Masses 1, 1, 2 and 4 with charges 2, 3, 1 and 1 in a 3D trap, at coupling 0.2

In the 3D continuum (ħ = 1), with no exchange symmetry imposed,
H = p₁²/2 + p₂²/2 + p₃²/4 + p₄²/8 + r₁² + 3r₂²/2 + r₃²/2 + r₄²/2 + 1.2/r₁₂ + 0.4/r₁₃ + 0.4/r₁₄ + 0.6/r₂₃ + 0.6/r₂₄ + 0.2/r₃₄.
Bound the lowest energy E.

Final and intermediate bounds are rounded outwards (lower ones down, upper ones up), with their coefficients rounded in the safe direction. Gaps come from the printed bounds.

1. No repulsion. Dropping the positive repulsion leaves independent oscillators, so E ≥ (3/2)(√2 + √3 + √2/2 + 1/2) ≥ 6.530.

2. Tangents. By convexity in r², g/r ≥ 3g/(2d) − gr²/(2d³):
d = 1.6: 1.2/r₁₂ ≥ 1.125 − 0.293r₁₂²/2
d = 1.6: 0.4/r₁₃ ≥ 0.375 − 0.098r₁₃²/2
d = 1.5: 0.4/r₁₄ ≥ 0.4 − 0.119r₁₄²/2
d = 1.6: 0.6/r₂₃ ≥ 0.5625 − 0.147r₂₃²/2
d = 1.4: 0.6/r₂₄ ≥ 0.6428 − 0.219r₂₄²/2
d = 2: 0.2/r₃₄ ≥ 0.15 − 0.025r₃₄²/2
The potential is then at least 3.2553 + Σ Kᵢⱼrᵢ·rⱼ/2, with K = [1.49, 0.293, 0.098, 0.119; 0.293, 2.341, 0.147, 0.219; 0.098, 0.147, 0.73, 0.025; 0.119, 0.219, 0.025, 0.637].

3. A sum of squares. For symmetric B and the mass matrix M, Σ ‖(∇ⱼ + (Br)ⱼ)ψ‖²/(2mⱼ) ≥ 0 says that the kinetic energy plus r·BM⁻¹Br/2 is at least (3/2)Σ Bᵢᵢ/mᵢ. B = [1.2, 0.11, 0.05, 0.07; 0.11, 1.51, 0.07, 0.11; 0.05, 0.07, 1.18, 0.01; 0.07, 0.11, 0.01, 1.54] leaves
K − BM⁻¹B = [0.035425, −0.008775, 0.000625, −0.0043; −0.008775, 0.043325, −0.005775, 0.0025; 0.000625, −0.005775, 0.026375, 0.00405; −0.0043, 0.0025, 0.00405, 0.02705],
which is diagonally dominant, hence nonnegative. Dropping it, E ≥ 3.2553 + (3/2)(1.2 + 1.51 + 1.18/2 + 1.54/4) ≥ 8.782.

4. A Gaussian trial state. In exp(−r·Cr/20), ⟨pᵢ²⟩ = 0.15Cᵢᵢ, and each Cartesian component has the covariance 5C⁻¹. A component of rᵢⱼ has the variance σ² = 5(C⁻¹ᵢᵢ + C⁻¹ⱼⱼ − 2C⁻¹ᵢⱼ), and ⟨1/rᵢⱼ⟩ = √(2/π)/σ. Take C = [12, 1, 1, 1; 1, 15, 1, 1; 1, 1, 11, 1; 1, 1, 1, 14], whose leading minors are 12, 179, 1944, 26812, with C⁻¹ = [2272, −130, −182, −140; −130, 1813, −143, −110; −182, −143, 2481, −154; −140, −110, −154, 1944]/26812.
Kinetic energy: 0.075(12 + 15 + 11/2 + 14/4) = 2.7
Trap: (15/2)(2·2272 + 3·1813 + 2481 + 1944)/26812 ≤ 4.0303
Repulsion: √(10724.8/π)·(1.2/√4345 + 0.4/√5117 + 0.4/√4496 + 0.6/√4580 + 0.6/√3977 + 0.2/√4733) ≤ 2.9827
So E ≤ 2.7 + 4.0303 + 2.9827 = 9.713.

Result: 8.782 ≤ E ≤ 9.713. The gap is 29.2% of the trial energy's rise above step 1, 3.183.

Second case. With no exchange symmetry imposed,
H = p₁²/2 + p₂²/2 + p₃²/4 + p₄²/8 + r₁² + 3r₂²/2 + r₃²/2 + r₄²/2 + 3/r₁₂ + 1/r₁₃ + 1/r₁₄ + 1.5/r₂₃ + 1.5/r₂₄ + 0.5/r₃₄.

1. No repulsion. As in the last case.

2. Tangents. By convexity in r², g/r ≥ 3g/(2d) − gr²/(2d³):
d = 1.8: 3/r₁₂ ≥ 2.5 − 0.515r₁₂²/2
d = 2: 1/r₁₃ ≥ 0.75 − 0.125r₁₃²/2
d = 1.7: 1/r₁₄ ≥ 0.8823 − 0.204r₁₄²/2
d = 1.8: 1.5/r₂₃ ≥ 1.25 − 0.258r₂₃²/2
d = 1.7: 1.5/r₂₄ ≥ 1.3235 − 0.306r₂₄²/2
d = 2: 0.5/r₃₄ ≥ 0.375 − 0.063r₃₄²/2
The potential is then at least 7.0808 + Σ Kᵢⱼrᵢ·rⱼ/2, with K = [1.156, 0.515, 0.125, 0.204; 0.515, 1.921, 0.258, 0.306; 0.125, 0.258, 0.554, 0.063; 0.204, 0.306, 0.063, 0.427].

3. A sum of squares. B = [1.04, 0.21, 0.06, 0.12; 0.21, 1.36, 0.13, 0.17; 0.06, 0.13, 1.02, 0.04; 0.12, 0.17, 0.04, 1.21] leaves
K − BM⁻¹B = [0.0249, 0.002, 0.0035, 0.006; 0.002, 0.011625, 0.0006, −0.004425; 0.0035, 0.0006, 0.0129, 0.0012; 0.006, −0.004425, 0.0012, 0.016875],
which is diagonally dominant, hence nonnegative. Dropping it, E ≥ 7.0808 + (3/2)(1.04 + 1.36 + 1.02/2 + 1.21/4) ≥ 11.899.

4. A Gaussian trial state. Take C = [10, 3, 1, 1; 3, 13, 2, 2; 1, 2, 8, 1; 1, 2, 1, 10], whose leading minors are 10, 121, 927, 8903, with C⁻¹ = [963, −205, −63, −49; −205, 774, −153, −119; −63, −153, 1169, −80; −49, −119, −80, 927]/8903.
Kinetic energy: 0.075(10 + 13 + 8/2 + 10/4) = 2.2125
Trap: (15/2)(2·963 + 3·774 + 1169 + 927)/8903 ≤ 5.3443
Repulsion: √(3561.2/π)·(3/√2147 + 1/√2258 + 1/√1988 + 1.5/√2249 + 1.5/√1939 + 0.5/√2256) ≤ 6.2098
So E ≤ 2.2125 + 5.3443 + 6.2098 ≤ 13.767.

Result: 11.899 ≤ E ≤ 13.767. The gap is 25.8% of the trial energy's rise above step 1, 7.237.

Third case. With no exchange symmetry imposed,
H = p₁²/2 + p₂²/2 + p₃²/4 + p₄²/8 + r₁² + 3r₂²/2 + r₃²/2 + r₄²/2 + 6/r₁₂ + 2/r₁₃ + 2/r₁₄ + 3/r₂₃ + 3/r₂₄ + 1/r₃₄.

1. No repulsion. Dropping the positive repulsion leaves independent oscillators, so E ≥ (3/2)(√2 + √3 + √2/2 + 1/2) ≥ 6.53.

2. Tangents. By convexity in r², g/r ≥ 3g/(2d) − gr²/(2d³):
d = 2.1: 6/r₁₂ ≥ 4.285 − 0.648r₁₂²/2
d = 2: 2/r₁₃ ≥ 1.5 − 0.25r₁₃²/2
d = 2: 2/r₁₄ ≥ 1.5 − 0.25r₁₄²/2
d = 2: 3/r₂₃ ≥ 2.25 − 0.375r₂₃²/2
d = 2: 3/r₂₄ ≥ 2.25 − 0.375r₂₄²/2
d = 2: 1/r₃₄ ≥ 0.75 − 0.125r₃₄²/2
The potential is then at least 12.535 + Σ Kᵢⱼrᵢ·rⱼ/2, with K = [0.852, 0.648, 0.25, 0.25; 0.648, 1.602, 0.375, 0.375; 0.25, 0.375, 0.25, 0.125; 0.25, 0.375, 0.125, 0.25].

3. A sum of squares. B = [0.85, 0.3, 0.16, 0.17; 0.3, 1.21, 0.21, 0.22; 0.16, 0.21, 0.57, 0.11; 0.17, 0.22, 0.11, 0.79] leaves
K − BM⁻¹B = [0.019475, 0.00385, 0.000725, −0.002875; 0.00385, 0.01375, 0.007, 0.0028; 0.000725, 0.007, 0.014825, −0.001475; −0.002875, 0.0028, −0.001475, 0.010625],
which is diagonally dominant, hence nonnegative. Dropping it, E ≥ 12.535 + (3/2)(0.85 + 1.21 + 0.57/2 + 0.79/4) ≥ 16.34.

4. A Gaussian trial state. Take C = [8, 4, 1, 2; 4, 12, 2, 3; 1, 2, 6, 1; 2, 3, 1, 7], whose leading minors are 8, 80, 452, 2741, with C⁻¹ = [422, −121, −19, −66; −121, 301, −66, −85; −19, −66, 488, −36; −66, −85, −36, 452]/2741.
Kinetic energy: 0.075(8 + 12 + 6/2 + 7/4) ≤ 1.857
Trap: (15/2)(2·422 + 3·301 + 488 + 452)/2741 ≤ 7.353
Repulsion: √(1096.4/π)·(6/√965 + 2/√948 + 2/√1006 + 3/√921 + 3/√923 + 1/√1012) ≤ 10.279
So E ≤ 1.857 + 7.353 + 10.279 ≤ 19.49.

Result: 16.34 ≤ E ≤ 19.49. The gap is 24.3% of the trial energy's rise above step 1, 12.96.